Frustrating spins 1 on a three-bladed propeller of triangles

All 7 sites have spin s = 1. H = Σ J Sᵢ·Sⱼ over 9 bonds:
J = 2 on 1–2, 1–4, 2–3, 4–5
J = −1 on 1–6, 1–7
J = x on 1–3, 1–5, 6–7
As x rises from 0, bound the first point x* at which the ground state's total spin changes.

Bounds are rounded outwards (lower ones down, upper ones up), and the intercepts and slopes of the states' lines are rounded up. Percentages come from the printed bounds.

Write H = A + xB. For x ≤ 0, Lieb–Mattis applies to the sublattices {1,3,5,6,7} and {2,4}, of spins 5×1 = 5 and 2×1 = 2, so S = 3. Let E be the lowest energy with S = 3, and F that of the other 7 sectors. Certified diagonalization (<0.1 s) gives, at x = 0:
S | multiplets | energy ≥ | slope ⟨B⟩ ≤
0 | 36 | −10.746 | 0.446
1 | 91 | −11.661 | −0.189
2 | 105 | −12.388 | 0.834
3 | 84 | −13.193 | 2.833
4 | 49 | −10.125 | 2.889
5 | 21 | −6.028 | 2.884
6 | 6 | −0.671 | 2.858
The one sector left out has energy ≥ 5.999.

Split B into solvable pieces, with S(…) summing spins:
  S₁·S(3,5) ≥ −1×(2 + 1) = −3
  S₆·S₇ ≥ −1×(1 + 1) = −2
So B ≥ −3 − 2 = −5. By Weyl, F ≥ −12.388 − 5x while E's state at x = 0 gives E ≤ −13.192 + 2.833x, so x* ≥ 0.804/7.833 ≥ 0.102.

E and F are concave, so they lie above their chords and below their states' lines ⟨A⟩ + x⟨B⟩. The spin holds while one of E's lines is under F's chords, and has changed once one of F's lines is under E's chords. A coarse scan first finds the spin changed at x = 0.5, so start there.
x = 0.5: E ≥ −11.786 with line −13.182 + 2.794x, and F ≥ −11.981 (S = 2) with line −12.377 + 0.795x.
  −13.182 + 2.794x minus F's chord is −0.794 at 0 and 0.196 at 0.5, so x* ≥ 0.5×0.794/0.99 ≥ 0.4010.
  −12.377 + 0.795x minus E's chord is 0.816 at 0 and −0.1935 at 0.5, so x* ≤ 0.5×0.816/1.0095 ≤ 0.4042.
x = 0.403: E ≥ −12.0568 with line −13.1861 + 2.8023x, and F ≥ −12.0577 (S = 2) with line −12.3813 + 0.8033x.
  −13.1861 + 2.8023x minus F's chord is −0.7981 at 0 and 0.0009269 at 0.403, so x* ≥ 0.403×0.7981/0.7990269 ≥ 0.4025.
  −12.3813 + 0.8033x minus E's chord is 0.8117 at 0 and −0.0007701 at 0.403, so x* ≤ 0.403×0.8117/0.8124701 ≤ 0.4027.

So 0.4025 ≤ x* ≤ 0.4027. The width is 0.050% of the lower end, and Weyl's bound reached 25% of that end. To first order in x, S = 2 would cross at (−12.388 + 13.193)/(2.833 − 0.834) ≈ 0.403. Classical spins start to cant near 0.500. Further diagonalization finds a ground state with S = 2 at x = 0.404 and 0.5; S = 0 at x = 1 and 1.5; S = 0 or 1 (tied to rounding) at x = 2; S = 1 at x = 3, 5 and 10.